Consistent marginals for the spin-1 XY bond-alternating chain with a field along z and a staggered field along x

Each cell n ∈ ℤ has spins aₙ and bₙ of length 1 (ħ = 1), and

H = Σₙ [aˣₙbˣₙ + 0.75 aʸₙbʸₙ + 0.5 (bˣₙaˣₙ₊₁ + aˣₙ) + 0.375 bʸₙaʸₙ₊₁ − aᶻₙ − bᶻₙ − 0.5 bˣₙ].

Bound the ground-state energy per cell, e, by requiring a cluster's density matrix to look translation invariant.

Gaps and percentages come from the printed, rounded numbers, unless stated otherwise.

On the consecutive sites a₁, b₁, a₂, b₂ (written a₁…b₂), sharing each term equally among its copies gives

K = (1/2) (aˣ₁bˣ₁ + aˣ₂bˣ₂ + bˣ₁aˣ₂) + (3/8) (aʸ₁bʸ₁ + aʸ₂bʸ₂ + bʸ₁aʸ₂) − (1/2) (aᶻ₁ + aᶻ₂ + bᶻ₁ + bᶻ₂) + (1/4) (aˣ₁ + aˣ₂) − (1/4) (bˣ₁ + bˣ₂),

whose translates add up to H. The lowest of the 81 levels of K is −3.0478. So e ≥ −3.0478 (bounds are verified and rounded outwards). Averaged over translations, the true state has the same reduced density matrix (marginal) on a₁b₁ and a₂b₂, and minimizing ⟨K⟩ under that condition raises the bound to −3.0206. To see what matters, each row below requires one more operator to have the same mean on all its copies in the cluster. Each was picked for its gain and simplicity, from up to 13 tried at that step.

operator | copies' means in the previous optimal density matrix | e ≥ | part of the full gain so far | lost if only this row is dropped (from unrounded values)
aᶻₙbˣₙ | 0.54, 0.35 | −3.0333 | 53% | 1%
aˣₙbˣₙ | −0.80, −0.71 | −3.0258 | 81% | 0.6%
bˣₙ | 0.872, 0.877 | −3.0249 | 84% | 4%
(aᶻₙ)²(bˣₙ)² | 0.527, 0.544 | −3.0244 | 86% | 2%
aᶻₙ | 0.465, 0.450 | −3.0237 | 89% | 10%
bᶻₙ | 0.453, 0.462 | −3.0231 | 91% | 8%
aˣₙ | −0.880, −0.873 | −3.0214 | 97% | 6%

The multipliers of these conditions add terms that cancel between translates. Rounded, they give the certificate

K′ = 0.33 aˣ₁bˣ₁ + 0.67 aˣ₂bˣ₂ + 0.375 aʸ₁bʸ₁ + 0.375 aʸ₂bʸ₂ + 0.5 bˣ₁aˣ₂ + 0.375 bʸ₁aʸ₂ − 0.17 aᶻ₁ − 0.83 aᶻ₂ − 0.8 bᶻ₁ − 0.2 bᶻ₂ − 0.225 aˣ₁ + 0.725 aˣ₂ − 0.78 bˣ₁ + 0.28 bˣ₂ + 0.175 aᶻ₁bˣ₁ − 0.175 aᶻ₂bˣ₂ − 0.07 (aᶻ₁)²(bˣ₁)² + 0.07 (aᶻ₂)²(bˣ₂)².

The lowest of the 81 levels of K′ is −3.0221. So e ≥ −3.0221. The last row's −3.0214 uses the multipliers before rounding, and the full −3.0206 uses all the conditions, in separate certificates.

Matrix-product states of bond dimension χ give e ≤ −3.01941 (χ = 2) and −3.01949 (χ = 4 to 32). The best product state found has −2.99169, so the correlation energy is about 0.02780. The table's three lower bounds impose no condition, equal means for the terms of H, and equal marginals. The gap from the third to −3.01949 is given relative to the correlation energy.

best cluster tried of each length | states | no condition | terms of H | marginals | gap | time
a₁b₁a₂ | 27 | −3.047 | −3.0289 | −3.0283 | 32% | 0.4 s
a₁…b₂ | 81 | −3.0478 | −3.0221 | −3.0206 | 4.0% | 0.1 s
a₁…a₃ | 243 | −3.046 | −3.02033 | −3.01967 | 0.65% | 2 s

Hence −3.01967 ≤ e ≤ −3.01949. The lower bound comes from the marginals on a₁…a₃, by a separate certificate that is not printed. On a₁…a₃, operators outside H close 79% of the gap left at −3.02033.

uncertified mean (a selection) | optimum on 4 spins | on 5 | trial state
aˣₙbˣₙ | −0.758 | −0.759 | −0.759
aʸₙbʸₙ | −0.093 | −0.090 | −0.090
bˣₙaˣₙ₊₁ | −0.762 | −0.763 | −0.763
bʸₙaʸₙ₊₁ | −0.051 | −0.046 | −0.045
aᶻₙ | 0.458 | 0.459 | 0.459
bᶻₙ | 0.458 | 0.459 | 0.459
aˣₙ | −0.876 | −0.877 | −0.877
bˣₙ | 0.876 | 0.877 | 0.877

The optimum has entropy under 0.01 bits on a₁…b₂ but 0.05 on a₁b₁, a drop that no translation-invariant state can have. On a₁…a₃ the drop is 0.038 bits.

With coefficient g on O = −aˣₙ + bˣₙ, equal marginals within a₁…a₃ and freshly optimized trial states with χ ≤ 16 give:

g | e ≥ | e ≤ | product state | gap | ⟨O⟩ at the optimum | in the trial state
−0.25 | −2.59043 | −2.59005 | −2.56389 | 1.5% | 1.673 | 1.675
−0.5 | −3.01967 | −3.01949 | −2.99169 | 0.65% | 1.754 | 1.754
−0.75 | −3.464876 | −3.464782 | −3.436895 | 0.34% | 1.805 | 1.805
−1 | −3.920789 | −3.920731 | −3.893506 | 0.21% | 1.841 | 1.841
−1.5 | −4.853821 | −4.853795 | −4.828707 | 0.10% | 1.887 | 1.887